Two equal rooms joined by three doors

The hard box 0 < x < 18, 0 < y < 12 has a thin hard wall at x = 9, open for 0 < y < 1, 3 < y < 5 and 6 < y < 12. Bound the lowest levels of the continuum −∇².

Bounds, including those on the lowest level's shift, are rounded outwards (lower ones down, upper ones up). Gaps and the shift come from the printed numbers.

Without the wall, the first levels are 13π²/1296 = 0.09900 and 25π²/1296 = 0.190386. With the doors shut, the first is 25π²/1296 = 0.190386. At energy E, the mode sin qy with q = mπ/12 has κ = √(q² − E), and with unit value at the wall and zero at both ends, its slope drops there by D = 2κ coth 9κ.

Weinstein's method lowers the levels by relaxing ψ = 0 on the wall to the single condition ∫gψ dy = 0. Take g = 1 on (1, 1.25), 1 on (1.25, 2.75), 6 on (2.75, 3), 9 on (5, 5.25), 5 on (5.25, 5.75) and 12 on (5.75, 6), so that G = ∫g sin qy dy = [cos(q) + 5 cos(11q/4) − 6 cos(3q) + 9 cos(5q) − 4 cos(21q/4) + 7 cos(23q/4) − 12 cos(6q)]/q. At E = 0.149:

m | κ | D | G | G²/D ≤
1 | 0.283657i | −0.8497 | 9.5085 | −106.4
2 | 0.3538 | 0.7100 | 4.736 | 31.6
3 | 0.6840 | 1.368 | −4.247 | 13.2
4 | 0.9735 | 1.947 | −1.811 | 1.7
5 | 1.251 | 2.502 | 5.832 | 13.6
6 | 1.5226 | 3.045 | 3.279 | 3.6
7 | 1.7915 | 3.583 | −5.872 | 9.7
8 | 2.0585 | 4.117 | −6.020 | 8.9
9 | 2.3244 | 4.649 | 2.667 | 1.6
10 | 2.5894 | 5.179 | 5.687 | 6.3

The later terms add at most 11.8, for a total of at most −4.4. A negative total means that the constraint removes the one level below E, so λ₁ ≥ 0.149. From above, let ψ solve −∇²ψ = Eψ in each room. Across the doors it is piecewise linear, with 0 at the ends and 0 at 0.5, 1 at 3.5, 1 at 4, 1 at 4.5, 2 at 6.5 and 3 at 9. Its transform is F = [−2 sin(3q) + 2 sin(7q/2) + 2 sin(9q/2) − 2 sin(5q) − 4 sin(6q) + 18/5 sin(13q/2) + 7/5 sin(9q)]/q². At E = 0.154:

m | κ | D | F | F²D ≤
1 | 0.292337i | −1.0439 | 9.4479 | −93.18
2 | 0.34663 | 0.6960 | −7.243 | 36.52
3 | 0.6803 | 1.361 | 2.698 | 9.91
4 | 0.9709 | 1.942 | 0.485 | 0.46
5 | 1.249 | 2.498 | −2.326 | 13.52
6 | 1.521 | 3.042 | −0.464 | 0.66
7 | 1.790 | 3.580 | 1.139 | 4.65
8 | 2.0573 | 4.115 | 1.5005 | 9.27
9 | 2.3233 | 4.647 | −0.294 | 0.41
10 | 2.5884 | 5.177 | −1.280 | 8.49

The later terms add at most 9.26, for a total of at most −0.03. This has the sign of ∫|∇ψ|² − Eψ², so λ₁ ≤ 0.154. With several functions of each kind the sums become matrices, whose negative eigenvalues count the levels. The first row below starts afresh, with a constant g on each piece of wall and a single hat function in each door, and later rows subdivide these, most finely near the wall's tips. Levels that the first row already fixes to within 0.05% are left out.

functions g, ψ | λ₁ | λ₃ | λ₅ | λ₁'s gap/shift | time
2, 3 | 0.148 to 0.163 | 0.328 to 0.339 | 0.432 to 0.457 | 38% | 0.1 s
10, 10 | 0.1505 to 0.1532 | 0.3310 to 0.3345 | 0.4375 to 0.4422 | 6.9% | 0.2 s
18, 21 | 0.15109 to 0.15165 | 0.3313 to 0.3319 | 0.4387 to 0.4398 | 1.4% | 0.4 s
38, 46 | 0.151291 to 0.151349 | 0.3314 to 0.3316 | 0.4391 to 0.4393 | 0.15% | 0.6 s

The shift of λ₁ from the shut room is 0.03903 to 0.03910, and the table divides by the first. This shift is also the splitting from the lowest odd state, since that ignores the doors.